Proving Temple's hypothesis for ¹A′, ³A′ and ³A″ in LiHeH₂⁵⁺ (60° rhombus, R = 1.25 bohr)

Two electrons move in the continuum around fixed nuclei: Li, He, H(1) and H(2) go round a rhombus of side R, whose angle at Li is 60°, where R = 1.25. In atomic units Ĥ = h₁ + h₂ + 1/r₁₂, with h = −∇²/2 − 3/r_Li − 2/r_He − 1/r_H(1) − 1/r_H(2). Energies omit the nuclear repulsion, 1/1.25 + 2·2/1.25 + 3/1.25 + 6/1.25 + 3/2.165 ≈ 12.586. The point group is Cs, with Li at (0.78, 0, 0), He at (−0.37, 0.50, 0), H(1) at (−1.37, −0.25, 0) and H(2) at (−0.23, −0.75, 0). In each of the sectors ¹A′ (totally symmetric), ³A′ and ³A″ (transforming like z), the levels are E₀ ≤ E₁ ≤ …, with each multiplet counted once. How much repulsion must a bound on E₁ keep for Temple's inequality to bound E₀?

Bounds are rounded outwards (lower ones and ρ down, upper ones up). Gaps and widths come from the printed numbers, and the gaps are rounded up.

For a normalized ψ of K symmetrized correlated Gaussians, λ = ⟨Ĥ⟩ is an upper bound and r = (Ĥ − λ)ψ is the residual. If λ < ρ ≤ E₁, then (Ĥ − E₀)(Ĥ − ρ) ≥ 0, which gives Temple's E₀ ≥ λ − ‖r‖²/(ρ − λ). Even with half its kinetic energy, h is certified to stay above −13.2. So with T the electrons' kinetic energy and any s > 0, Ĥ + c ≥ (T + s)/2 for c = 26.4 + s/2. Dividing the product by Ĥ + c discounts the residual's short wavelengths, and gives the weighted bound E₀ ≥ λ − μ(ρ + c)/(ρ − λ) for a certified μ ≥ 2⟨r|(T + s)⁻¹|r⟩. Both norms are rounded up far enough to cover the rounding of λ.

The states of h below −1.15 are counted by the eigenvalues above 1 of its Birman–Schwinger kernel. Expanding that in 2024 Sturmians, with a bound on the rest, shows that eigenvalue number 30 is at most 0.985, so there are only 29: 19×a′ + 10×a″. Gaussian orbitals |i⟩ approximate those, and 5×a′ + 2×a″ more, marked °, allow for correlation. Bounds on their residuals prove h ≥ Σ eᵢ|i⟩⟨i| − 1.15(1 − P), where P projects on all 36. These are the main ones used below, with their radius about the centre of charge, their mean inverse distance from each kind of centre (which shows where they sit) and their e:

orbital | √⟨r²⟩ | ⟨1/r_Li⟩ | ⟨1/r_He⟩ | ⟨1/r_H(1)⟩ | ⟨1/r_H(2)⟩ | e
1a′ | 0.874 | 2.76 | 0.98 | 0.51 | 0.87 | −7.536
2a′ | 0.949 | 1.19 | 1.96 | 0.84 | 0.90 | −5.666
3a′ | 1.19 | 0.83 | 1.01 | 0.77 | 1.40 | −4.257
1a″ | 1.32 | 0.89 | 0.83 | 0.56 | 0.76 | −3.648
4a′ | 1.6 | 0.73 | 0.83 | 1.28 | 0.81 | −3.312
5a′ | 1.8 | 0.87 | 0.64 | 0.46 | 0.60 | −2.975
6a′ | 1.6 | 0.84 | 0.80 | 0.57 | 0.71 | −2.788
2a″ | 1.8 | 0.68 | 0.66 | 0.61 | 0.60 | −2.518
3a″ | 2.0 | 0.56 | 0.60 | 0.48 | 0.62 | −2.280
9a′ | 2.5 | 0.48 | 0.54 | 0.48 | 0.63 | −2.119
4a″ | 2.7 | 0.49 | 0.48 | 0.38 | 0.45 | −1.929
10a′ | 2.5 | 0.57 | 0.55 | 0.62 | 0.54 | −1.768
5a″ | 2.7 | 0.45 | 0.44 | 0.48 | 0.43 | −1.571
7a″ | 3.4 | 0.39 | 0.38 | 0.35 | 0.36 | −1.432
20a′° | 2.1 | 1.46 | 0.90 | 0.60 | 0.77 | −0.949
11a″° | 2.2 | 1.14 | 0.85 | 0.51 | 0.64 | −0.577

Without repulsion a configuration has its bare energy, the sum of its e. A state with an electron outside P is only known to lie above −7.536 − 1.15 = −8.686, a ceiling on every bound from these orbitals. Bazley's projection restores part of the repulsion: by Cauchy–Schwarz, 1/r₁₂ is at least the operator that is (Q r₁₂ Q)⁻¹ on a set Q of configurations and 0 elsewhere, so that replacement lowers every level. A bound is set either by an eigenvalue of the matrix inside Q or by something left outside. Q starts from the lowest two configurations. Each later step adds the lowest one outside if that holds the bound down, and otherwise the one that gains most at that step. The first few give a certificate: with their bare energies D on a diagonal and a rounded matrix M ≥ Q r₁₂ Q, completing squares in D + M⁻¹ − x leaves as many negative ones as there are eigenvalues below x. That is done with the exact M⁻¹ and shown rounded, without terms under 0.0005, and rounding M and x can leave it a little below the table's row for the same configurations. The conclusions use each table's last row, and not these short certificates. Each table also shows how far below λ the two bounds on E₀ fall with that ρ, rounded up.

¹A′ has 24·25/2 (a′⊗a′) + 12·13/2 (a″⊗a″) = 378 configurations. With K = 256 (35 s), λ = −13.530102, ‖r‖² = 0.463, s = 5, c = 28.9 and μ = 1.96×10⁻⁵.

added to Q | its bare energy | ρ set by | ρ | ρ − λ | Temple gap | weighted gap
nothing |  | 1a′ 2a′ | −13.202 | 0.328102 | 1.42 | 0.000938
(1a′)² | −7.536 − 7.536 = −15.072 | 1a′ 2a′ | −13.202 | 0.328102 | 1.42 | 0.000938
1a′ 2a′ | −7.536 − 5.666 = −13.202 | Q's matrix | −12.239 | 1.291102 | 0.359 | 0.000253
1a′ 4a′ | −7.536 − 3.312 = −10.848 | Q's matrix | −12.207 | 1.323102 | 0.350 | 0.000248
1a′ 20a′° | −7.536 − 0.949 = −8.485 | Q's matrix | −12.199 | 1.331102 | 0.348 | 0.000246
1a′ 10a′ | −7.536 − 1.768 = −9.304 | Q's matrix | −12.185 | 1.345102 | 0.345 | 0.000244
2a′ 5a′ | −5.666 − 2.975 = −8.641 | Q's matrix | −12.178 | 1.352102 | 0.343 | 0.000243
all 378 |  | Q's matrix | −12.086 | 1.444102 | 0.321 | 0.000229

Dropping the repulsion already gives ρ > λ. For the first three, with x = −12.209:

rows of M | rows of M⁻¹, to four decimals | diagonal of D + M⁻¹ − x
0.808  −0.220  0.038 | 1.3064  0.2555  0.0170 | −1.5566
−0.220  1.146  −0.319 | 0.2555  0.9661  0.1595 | −0.0269
0.038  −0.319  1.871 | 0.0170  0.1595  0.5613 | 1.9223

The quadratic form is about 1.922(v₃ + 0.009v₁ + 0.083v₂)² − 1.557(v₁ − 0.163v₂)² + 0.0013v₂². Outside Q nothing is below 1a′ 3a′ at −11.793, so E₁ ≥ −12.209, against the table's −12.207.

³A′ has 24·23/2 (a′⊗a′) + 12·11/2 (a″⊗a″) = 342 configurations. With K = 256 (35 s), λ = −12.392592, ‖r‖² = 0.462, s = 5, c = 28.9 and μ = 2.45×10⁻⁵.

added to Q | its bare energy | ρ set by | ρ | ρ − λ | Temple gap | weighted gap
nothing |  | 1a′ 3a′ | −11.793 | 0.599592 | 0.771 | 0.000700
1a′ 2a′ | −7.536 − 5.666 = −13.202 | 1a′ 3a′ | −11.793 | 0.599592 | 0.771 | 0.000700
1a′ 3a′ | −7.536 − 4.257 = −11.793 | Q's matrix | −11.124 | 1.268592 | 0.365 | 0.000344
1a′ 9a′ | −7.536 − 2.119 = −9.655 | Q's matrix | −11.113 | 1.279592 | 0.362 | 0.000341
3a′ 5a′ | −4.257 − 2.975 = −7.232 | Q's matrix | −11.107 | 1.285592 | 0.360 | 0.000340
2a′ 6a′ | −5.666 − 2.788 = −8.454 | Q's matrix | −11.103 | 1.289592 | 0.359 | 0.000339
1a′ 6a′ | −7.536 − 2.788 = −10.324 | Q's matrix | −11.100 | 1.292592 | 0.358 | 0.000338
all 342 |  | Q's matrix | −11.073 | 1.319592 | 0.351 | 0.000331

Dropping the repulsion already gives ρ > λ. For the first three, with x = −11.114:

rows of M | rows of M⁻¹, to four decimals | diagonal of D + M⁻¹ − x
1.420  −0.040  −0.017 | 0.7049  0.0201  0.0069 | −1.3831
−0.040  1.495  −0.273 | 0.0201  0.6829  0.0736 | 0.0039
−0.017  −0.273  2.536 | 0.0069  0.0736  0.4023 | 1.8613

The quadratic form is about 1.861(v₃ + 0.004v₁ + 0.040v₂)² − 1.383(v₁ − 0.014v₂)² + 0.0013v₂². Outside Q nothing is below 1a′ 4a′ at −10.848, so E₁ ≥ −11.114, against the table's −11.113.

³A″ has 24·12 (a′⊗a″) = 288 configurations. With K = 256 (54 s), λ = −10.41186, ‖r‖² = 0.337, s = 5, c = 28.9 and μ = 6.36×10⁻⁵.

added to Q | its bare energy | ρ set by | ρ | ρ − λ | Temple gap | weighted gap
nothing |  | 1a′ 2a″ | −10.054 | 0.35786 | 0.942 | 0.00335
1a′ 1a″ | −7.536 − 3.648 = −11.184 | 1a′ 2a″ | −10.054 | 0.35786 | 0.942 | 0.00335
1a′ 2a″ | −7.536 − 2.518 = −10.054 | 1a′ 3a″ | −9.816 | 0.59586 | 0.566 | 0.00204
1a′ 3a″ | −7.536 − 2.280 = −9.816 | Q's matrix | −9.515 | 0.89686 | 0.376 | 0.00138
1a′ 7a″ | −7.536 − 1.432 = −8.968 | Q's matrix | −9.506 | 0.90586 | 0.373 | 0.00137
1a′ 11a″° | −7.536 − 0.577 = −8.113 | Q's matrix | −9.494 | 0.91786 | 0.368 | 0.00135
1a′ 5a″ | −7.536 − 1.571 = −9.107 | Q's matrix | −9.487 | 0.92486 | 0.365 | 0.00134
all 288 |  | Q's matrix | −9.470 | 0.94186 | 0.358 | 0.00132

Dropping the repulsion already gives ρ > λ. For the first three, with x = −9.516:

rows of M | rows of M⁻¹, to four decimals | diagonal of D + M⁻¹ − x
1.474  −0.215  −0.033 | 0.6900  0.0776  0.0101 | −0.9780
−0.215  1.907  0.031 | 0.0776  0.5332  −0.0069 | −0.0048
−0.033  0.031  2.026 | 0.0101  −0.0069  0.4939 | 0.1939

The quadratic form is about −0.978(v₁ − 0.079v₂ − 0.010v₃)² + 0.194(v₃ − 0.031v₂)² + 0.0012v₂². Outside Q nothing is below 1a′ 4a″ at −9.465, so E₁ ≥ −9.516, against the table's −9.515.

Below, E₀ is enclosed by λ and the smallest gap. Separate Ritz calculations bound E₁ from above. The width of E₀'s enclosure is given relative to the ionization energy (the ion's ground energy, from a separate trial function, less this level's upper bound: −7.520 + 13.530 = 6.010 for ¹A′, −7.520 + 12.392 = 4.872 for ³A′, −7.520 + 10.411 = 2.891 for ³A″).

sector | leading configurations of E₀ → E₁ (uncertified) | E₀ | width | E₁ | E₁ − E₀
¹A′ | (1a′)² (92%) → 1a′ 2a′ (90%) | [−13.530331, −13.530102] | 0.0038% | [−12.086, −11.953] | [1.444, 1.578]
³A′ | 1a′ 2a′ (99%) → 1a′ 3a′ (98%) | [−12.392923, −12.392592] | 0.0068% | [−11.073, −11.023] | [1.319, 1.370]
³A″ | 1a′ 1a″ (97%) → 1a′ 2a″ (95%) | [−10.41318, −10.41186] | 0.046% | [−9.47, −9.432] | [0.941, 0.982]

The second Ritz value of ψ's Gaussians, −10.991 in ³A′ and −9.420 in ³A″, is above E₁ and would be a false ρ. The lowest triplet is ³A′, as the same methods give ³A″ ≥ −10.41318.